Relaxation of a shock in a biased exclusion process with up to 2 particles a site

A particle hops from a site with a to a neighbour with b at rate u(a)v(b) times 25/26 to the right and 1/26 to the left, where u(1…2) = 3, 1 and v(0…1) = 3, 4. Detailed balance makes minus the generator similar to a symmetric H = Σhᵢ on the infinite chain. Bound Δ, the infimum of its positive spectrum over finite changes to the empty chain, the full chain and the kink that is empty on the left and full on the right.

All bounds are rounded outwards (lower ones down, upper ones up). The percentage width comes from the printed bounds, as does the percentage after “more than”, which is rounded up.

By occupations, minus the generator has these nonzero blocks on one bond:
01 10: [[9,−9], [−225,225]]/26, eigenvalues 0, 9
02 11 20: [[3,−3,0], [−300,312,−12], [0,−75,75]]/26, characteristic polynomial x(676x² − 10140x + 22761), eigenvalues 0, 2.75, 12.3
12 21: [[2,−2], [−50,50]]/13, eigenvalues 0, 4
The largest eigenvalue of any block is at most 123/10. The slowest blocks on two bonds are
001 010 100: [[9,−9,0], [−225,234,−9], [0,−225,225]]/26, eigenvalues 0, 189/26, 279/26
002 011 020 101 110 200: [[3,−3,0,0,0,0], [−300,321,−12,−9,0,0], [0,−75,78,0,−3,0], [0,−225,0,234,−9,0], [0,0,−300,−225,537,−12], [0,0,0,0,−75,75]]/26, eigenvalues 0, 2.71, 2.87, 8.15, 13.2, …
012 021 102 111 120 201 210: [[13,−4,−9,0,0,0,0], [−100,103,0,−3,0,0,0], [−225,0,228,−3,0,0,0], [0,−300,−300,624,−12,−12,0], [0,0,0,−75,79,0,−4], [0,0,0,−75,0,84,−9], [0,0,0,0,−100,−225,325]]/26, eigenvalues 0, 2.68, 3.09, 4.05, 9.03, …
022 112 121 202 211 220: [[3,−3,0,0,0,0], [−300,316,−4,−12,0,0], [0,−100,104,0,−4,0], [0,−75,0,78,−3,0], [0,0,−100,−300,412,−12], [0,0,0,0,−75,75]]/26, eigenvalues 0, 2.65, 2.87, 3.91, 12.5, …
122 212 221: [[2,−2,0], [−50,52,−2], [0,−50,50]]/13, eigenvalues 0, 42/13, 62/13

Upper bounds. A lone particle or hole has the band w(1 − (5/13)cos k), with w = 9 or 4, so Δ ≤ 32/13. A kink's sector has exactly one zero mode, so by min–max the second level of any truncation is at least Δ. The configurations …00122…, …001022…, …002122…, …0010022…, …0011122…, …0022122… give [[13,−9,−4,0,0,0], [−225,237,0,−9,−3,0], [−100,0,107,0,−3,−4], [0,−225,0,237,0,0], [0,−300,−300,0,637,0], [0,0,−100,0,0,107]]/26, whose lowest level is about 0.00151 and whose second is at most 3.41. A droplet, a few particles in the empty chain or holes in the full one, has no zero mode, so its first level counts. It is taken up to translation, at k = 0. Keeping more and more configurations:
sector of | configurations kept | Δ ≤ | seconds, including any abandoned larger truncations
…0022… | 5, 19, 147 | 2.97, 2.70, 2.57 | 0.9
…00122… | 6, 22, 164 | 3.41, 2.72, 2.561 | 0.7
…00200… | 3, 5, 9, 15, 31 | 2.70, 2.70, 2.70, 2.70, 2.70 | 0.04
…002100… | 8, 19, 53, 134, 526 | 2.92, 2.90, 2.90, 2.90, 2.90 | 1
…22022… | 3, 5, 9, 15, 31 | 2.59, 2.59, 2.59, 2.59, 2.59 | 0.04
…220122… | 8, 19, 53, 134, 526 | 2.82, 2.82, 2.82, 2.82, 2.82 | 1

Lower bounds. Let εₘ be the least nonzero level of m consecutive terms with open ends. Terms more than 1 apart commute, so their products are ≥ 0, and ‖h‖ ≤ 12.3. Squaring the block and adding its translates, as Knabe did, then gives Δ ≥ (mεₘ − 12.3)/(m − 1). Gosset and Mozgunov's weights j(m + 1 − j) on the terms give (28/27)(ε₆ − 369/280) at m = 6. More flexibly, a semidefinite program makes Σᵢⱼhᵢhⱼ/(m − |i − j|) − γΣhᵢ/m + Y⊗1 − 1⊗Y ≥ 0 on the block, where Y acts on the excited states of m − 1 terms, within each class of strings that they connect. Over all translates Y cancels and only distant products are missing, so H² ≥ γH and Δ ≥ γ.
m | largest matrix | εₘ ≥ | particles in it | Knabe | Gosset–Mozgunov | unknowns in Y | γ | seconds
2 | 7 | 2.652 | 4 | none | none | 5 | 2.451 | 0.03
3 | 19 | 2.616 | 6 | none | none | 57 | 2.46153 | 0.06
4 | 51 | 2.599 | 8 | none | 0.165 | – | not run | 0.02
5 | 141 | 2.589 | 10 | 0.161 | 0.909 | – | not run | 0.06
6 | 393 | 2.579 | 12 | 0.6348 | 1.30 | – | not run | 0.5

What mattered at m = 3. Each version of that inequality is limited by a worst block state (uncertified), whose products at distance 0, 1, … add up to about the best γ, in units of its energy. With Y = 0 it has 25, 50, 25% of its energy on successive terms, whereas Y forces equal shares.
version | % of its energy in the leading parts of h, by particles n on the bond | products by distance | γ
Y = 0 | n = 3: 100 | 4.000, −1.632, ≈0 | 2.368
no products beyond distance 1 | n = 3: 100 | 4.000, −1.539 | 2.46153
full | n = 3: 100 | 4.000, −1.539, ≈0 | 2.46153

So 2.46153 ≤ Δ ≤ 32/13, a width of under 0.001% of the upper bound. No kink or droplet has a positive level more than 0.00035% below the lower of the lone particle's and hole's bands.